Gap of a valence-bond solid of spins 3/2 and 2

An infinite chain repeats the sites A, B, C, of spins 3/2, 3/2, 2. H = Σhᵢ has P(3) on AB, P(5/2) + P(7/2) on BC and 3P(5/2) + P(7/2) on CA, where P(J) projects two neighbours on total spin J. Bound the bulk gap Δ.

All bounds are rounded outwards (lower ones down, upper ones up). The percentage width comes from the printed bounds, as does the percentage after “at least”, which is rounded down.

The ground state Ω has n = 1, 2, 2 spin-½ singlets on AB, BC, CA, which caps J at 2, 3/2, 3/2, and is unique by the AKLT argument. With x = Sᵢ·Sᵢ₊₁:
AB: J = 0, 1, 2, 3 has x = −15/4, −11/4, −3/4, 9/4, so h = (4x + 15)(4x + 11)(4x + 3)/5760
BC: J = 1/2, 3/2, 5/2, 7/2 has x = −9/2, −3, −1/2, 3, so h = −(2x + 9)(x + 3)(x − 4)/90
CA: J = 1/2, 3/2, 5/2, 7/2 has x = −9/2, −3, −1/2, 3, so h = −(2x + 9)(x + 3)(25x − 82)/630

Upper bounds. The single mode ΣuᵢSᵢᶻΩ is orthogonal to Ω. Sᵢᶻ raises a bond's total spin J by at most 1, so the bond costs K|uᵢ − uᵢ₊₁|², with K the product of the top J's probability, the mean squared matrix element and the first penalty. Correlations are ⟨SᵢᶻSⱼᶻ⟩ = (Sᵢ+1)(Sⱼ+1)/3 times −n/(n+2) for each bond between.
bond | J: probability | squared element | K | −n/(n+2)
AB | 0: 1/6, 1: 5/12, 2: 5/12 | 2 → 3: 7/20 | 7/48 | −1/3
BC | 1/2: 1/2, 3/2: 1/2 | 3/2 → 5/2: 7/10 | 7/20 | −1/2
CA | 1/2: 1/2, 3/2: 1/2 | 3/2 → 5/2: 7/10 | 21/20 | −1/2
For uᵢ = (−1)ⁱ a cell has energy 371/60 and squared norm 173/11, so Δ ≤ 0.394. Multiplying uᵢ by 1, 4, 0 on A, B, C changes these to 2471/240 and 1685/44, so Δ ≤ 0.269. Optimizing a plane wave that alters Ω's matrix-product tensors on 1, 2, 3 sites (13, 51, 210 parameters, 0.1 s) gives Δ ≤ 0.269, 0.238, 0.233 at a phase per cell of π. On 2 sites, waves with Sᶻ = 0, 1, 2 give 0.238, 0.238, 0.640.

On three sites the penalized spins of the two bonds overlap by 6j symbols. The lowest sectors of h₁ + h₂ with several states in which both bonds can be penalized:
sites | total spin | bond spins | overlaps | least nonzero level
ABC | 1 | 3 × 5/2 | [[√2/10]] | 50E² − 100E + 49 = 0, E = (10 − √2)/10
ABC | 2 | 3 × 5/2,7/2 | [[3√21/35,√7/35]] | 3/5
ABC | 3 | 3 × 5/2,7/2 | [[9√7/35,√70/35]] | (E − 1)(25E² − 50E + 12) = 0, E = (5 − √13)/5
ABC | 4 | 3 × 5/2,7/2 | [[√35/7,√14/7]] | 1
BCA | 1 | 5/2 × 5/2 | [[3/10]] | 100E² − 400E + 273 = 0, E = (20 − √127)/10
BCA | 2 | 5/2,7/2 × 5/2,7/2 | [[47/70,4√3/35], [4√3/35,1/35]] | 2500E⁴ − 15000E³ + 26225E² − 17250E + 3528 = 0, E = 0.3767
BCA | 3 | 5/2,7/2 × 5/2,7/2 | [[23/35,6√10/35], [6√10/35,1/7]] | 175E³ − 1050E² + 1664E − 768 = 0, E = 0.8693
BCA | 4 | 5/2,7/2 × 5/2,7/2 | [[−3/7,2√10/7], [2√10/7,3/7]] | 2
CAB | 1 | 5/2 × 3 | [[√2/10]] | 50E² − 200E + 147 = 0, E = (20 − √106)/10
CAB | 2 | 5/2,7/2 × 3 | [[3√21/35], [√7/35]] | 175E³ − 875E² + 1143E − 441 = 0, E = 0.7680
CAB | 3 | 5/2,7/2 × 3 | [[9√7/35], [√70/35]] | 175E³ − 875E² + 972E − 252 = 0, E = 0.3784
CAB | 4 | 5/2,7/2 × 3 | [[√35/7], [√14/7]] | 7E² − 35E + 32 = 0, E = (35 − √329)/14
Over all sectors, listed or not, the nonzero levels are at least 0.2788 on ABC; 0.3766 on BCA; 0.3784 on CAB. As H² ≥ Σ(hᵢ + hᵢ₊₁)² − Σhᵢ², and h² is at most its largest weight times h, H² ≥ γH holds with γ, set by CA, equal to 0.3766 + 0.3784 − 3, which is not positive.

Lower bounds. Let εₘ be the least nonzero level of m consecutive terms with open ends. Terms more than 1 apart commute, so their products are ≥ 0, and ‖h‖ ≤ 3. Squaring the block and adding its translates, as Knabe did, then gives Δ ≥ (mεₘ − 3)/(m − 1), which no length below makes positive. More flexibly, a semidefinite program makes Σᵢⱼhᵢhⱼ/(m − |i − j|) − γΣhᵢ/m + Y⊗1 − 1⊗Y ≥ 0 on the block, where Y acts on the excited states of m − 1 terms, within each total spin. Over all translates Y cancels and only distant products are missing, so H² ≥ γH and Δ ≥ γ.
m | largest matrix | εₘ ≥ | its total spin and sites | unknowns in Y | γ | seconds
2 | 4 | 0.2788 | 3, ABC | 5 | fails (≈ −0.58) | 0.04
3 | 13 | 0.2868 | 3/2, ABCA | 61 | 0.100 | 0.2
4 | 46 | 0.2692 | 3, ABCAB | 777 | 0.217 | 0.8
5 | 160 | 0.2654 | 3, ABCABC | – | not run | 0.2

What mattered at m = 4. Each version of that inequality is limited by a worst block state (uncertified), whose products at distance 0, 1, … add up to about the best γ, in units of its energy. With Y = 0 it has 18, 45, 18, 19% of its energy on successive terms, whereas Y forces equal shares, on average over where the block starts.
version | % of its energy in the leading parts of h | products by distance | γ
Y = 0 | BC(5/2): 44, AB(3): 37, CA(5/2): 15, CA(7/2): 2, the rest: 2 | 1.3050, −1.4628, 0.1587, 0.0037 | 0.00461
no products beyond distance 1 | BC(5/2): 39, AB(3): 37, CA(5/2): 19, CA(7/2): 3, the rest: 2 | 1.372, −1.425 | none
full | BC(5/2): 45, AB(3): 40, CA(5/2): 13, CA(7/2): 1, the rest: 1 | 1.267, −1.173, 0.118, 0.006 | 0.217

So 0.217 ≤ Δ ≤ 0.233, a width of 6.9% of the upper bound. The bound from the best explicit u above is too high by at least 15%.